Random springs in a harmonic fcc lattice: the zero-point energy

Atoms of mass 1 (A) and 1/2 (B) on an infinite fcc lattice with alternating (001) layers of A and B atoms move in three dimensions. A spring along the unit vector d costs ½K(d·(x_i − x_j))², with K = 1 to first neighbours (6 springs per atom). Independently, with probability 1/5, each spring has its stiffness multiplied by 9.
Bound the quantum ground-state energy per atom, e, with ħ = 1.

Bounds and ranges, including those in percent, are rounded outwards (lower ends down, upper ends up). Gaps and other percentages come from the printed bounds.

Let ξ = 1 or 9 be the factor on a spring's stiffness, so that ξ_k = ⟨ξᵏ⟩ = 2.6, 17, 146.6, 1313. With D the force-constant matrix in mass-weighted coordinates, e = ½ tr √D per atom. This is 3.4934 to 3.4945 if every ξ = 1, and 10.4804 to 10.4835 if every ξ = 9. It is jointly concave in the ξ's and, as a trace norm, jointly convex in their square roots. By Jensen's inequality, the uniform crystal with ξ = 2.6 gives e ≤ 5.635, and that with ξ = 1.96 = ⟨√ξ⟩² gives e ≥ 4.890. The latter is also the energy of two pure domains, up to rounding.

At most μ₀ = 3 modes per atom can have ω > 0. The moments μ_k = tr Dᵏ per atom are sums over closed walks on the springs. Staying on one has the weight K(1/m_i + 1/m_j), and stepping to another at the same atom ±K/m times the cosine of their angle. Using one spring j times brings a factor ξ_j:
μ₁ = 18ξ₁ = 46.8
μ₂ = 56ξ₂ + 90ξ₁² = 1560.4
μ₃ = 180ξ₃ + 864ξ₁ξ₂ + 342ξ₁³ = 70587.792
μ₄ = 596ξ₄ + 3792ξ₁ξ₃ + 2009ξ₂² + 7166ξ₁²ξ₂ + 719ξ₁⁴ = 3664881.0144

Now 2e sums ω over the modes, and μ_k sums ω²ᵏ. By Hölder's inequality, e ≤ ½√(μ₀μ₁) ≤ 5.925 and e ≥ ½√(μ₁³/μ₂) ≥ 4.052. Polynomials that are nonnegative for ω ≥ 0 and have no odd power beyond ω, summed over the modes, do better:
(ω − 3)²(ω − 7)²(ω² + 20ω + 121) = ω⁶ − 137ω⁴ + 9223ω² − 42000ω + 53361 ≥ 0, so 84000e ≤ 53361μ₀ + 9223μ₁ − 137μ₂ + μ₃, or e ≤ 5.340.
ω(ω − 4)²(ω − 7)²(149ω³ + 3278ω² + 25589ω + 74536) = 149ω⁸ − 20154ω⁶ + 987029ω⁴ − 25852400ω² + 58436224ω ≥ 0, so 116872448e ≥ 25852400μ₁ − 987029μ₂ + 20154μ₃ − 149μ₄, or e ≥ 4.674.

Such polynomials with n double roots need the moments up to μ_2n, and the best roots are Gauss nodes. The moments are exact, from an expansion in the fluctuations of ξ with the listed number of terms.
n | μ_2n/μ_(2n−1) | terms | e ≥ | e ≤ | gap/upper bound | seconds from n − 1 to n
2 | 51.9 | 7134 | 4.703 | 5.330 | 12% | 0.02
3 | 60.0 | 154290 | 4.968 | 5.238 | 5.2% | 0.4
4 | 65.2 | 3213074 | 5.076 | 5.212 | 2.6% | 16
In all, 5.076 ≤ e ≤ 5.212.

The random mixture lies 3.7% to 6.6% above two pure domains. At other probabilities, with n = 3 or the domains for the lower bound:
probability | μ₁ | μ₂ | e ≥ | e ≤ | excess over domains
0.1 | 32.4 | 795.6 | 4.192 (domains) | 4.404 | at most 5.1%
0.25 | 54 | 1986 | 5.363 | 5.641 | 2.3% to 7.7%
0.5 | 90 | 4546 | 7.269 | 7.498 | 4.0% to 7.4%
0.75 | 126 | 7826 | 8.957 | 9.101 | 2.5% to 4.3%
0.9 | 147.6 | 10139.6 | 9.858 | 9.961 | 0.7% to 1.9%